Three proposed lower bounds for Ac³⁸⁺

In atomic units and in the continuum, 51 electrons around a fixed charge 89 have H = Σ (pᵢ²/2 − 89/rᵢ) + Σ 1/rᵢⱼ, with 1275 pairs. E is the lowest energy.
Test these claims.
(a) The shells hold 2, 8, 18, 23. Drop the repulsion within each shell, and let the lower shells screen the nucleus: E ≥ −2·89²/2 − 8·87²/8 − 18·79²/18 − 23·61²/32.
(b) The shells hold 2, 8, 18, 23. Each electron is screened by those in lower shells and by half of the others in its own, so E ≥ −2·88.5²/2 − 8·83.5²/8 − 18·70.5²/18 − 23·50²/32.
(c) Bazley's projection gives a pair a repulsion of at least 1424/35, from ⟨r₁₂⟩ = 35/1424. With 1275 pairs added to the bare shells, E ≥ −(7921/2)·(2 + 8/4 + 18/9 + 23/16) + 1275·1424/35.

Final and intermediate bounds are rounded outwards (lower ones down, upper ones up) unless marked otherwise. The gap comes from the printed bounds.

1. A trial state. For this bound, take the filling 1s² 2p⁶ 2s² 3d¹⁰ 3s² 3p⁶ 4f¹⁴ 4s² 4p⁶ 4d¹, which needn't be the atom's own. Average over determinants and drop exchange. By Newton's theorem each pair repels by at most ⟨1/r⟩ of its later member, so each subshell sees a point charge Z* and can be hydrogenic. Within a nodeless one there is a further factor 1 − C(4n, 2n)/16ⁿ, at most 5/8 for 1s, 0.73 for 2p, 0.78 for 3d and 0.81 for 4f. Some combination of hydrogenic 3d and 4d is orthogonal to the 3d already chosen, and serves as 4d with energy at most −Z*²/32; likewise for 2s, 3s, 3p, 4s and 4p.
1s²: Z* = 89 − 5/16 = 88.6875, energy −2·88.6875²/2 ≤ −7865
2p⁶: Z* = 89 − 2 − 2.5·0.73 = 85.175, energy −6·85.175²/8 ≤ −5441
2s²: Z* = 89 − 8 − 0.5 = 80.5, energy −2·80.5²/8 ≤ −1620
3d¹⁰: Z* = 89 − 10 − 4.5·0.78 = 75.49, energy −10·75.49²/18 ≤ −3165
3s²: Z* = 89 − 20 − 0.5 = 68.5, energy −2·68.5²/18 ≤ −521
3p⁶: Z* = 89 − 22 − 2.5 = 64.5, energy −6·64.5²/18 ≤ −1386
4f¹⁴: Z* = 89 − 28 − 6.5·0.81 = 55.735, energy −14·55.735²/32 ≤ −1359
4s²: Z* = 89 − 42 − 0.5 = 46.5, energy −2·46.5²/32 ≤ −135
4p⁶: Z* = 89 − 44 − 2.5 = 42.5, energy −6·42.5²/32 ≤ −338
4d¹: Z* = 89 − 50 = 39, energy −39²/32 ≤ −47
The sum is −21877, and rounding up, E ≤ −21870.

2. A bound that holds. Without repulsion the levels −7921/(2n²) fill as 2, 8, 18, 23, so E ≥ −(7921/2)·(2 + 8/4 + 18/9 + 23/16) = −942599/32 ≥ −29460.

3. The claims.
(a) comes to about −24410, which the bounds here don't decide. The argument fails. A point charge at the nucleus can repel more than the electron that it stands for: 1/r₁₂ ≥ 1/r₂ fails whenever electron 1 is on the far side.
(b) comes to −21580 (rounded down), and is false: the trial state lies at least 290 below it. Newton's theorem makes that the most screening, not the least, so the number is an upper bound.
(c) comes to 22410 (rounded down), and is false: the trial state lies at least 44280 below it. The projection only counts pairs with both electrons in 1s, and at most one of the 1275 is there.

Result: −29460 ≤ E ≤ −21870. The gap is 34.7% of the trial state's total binding, 21870.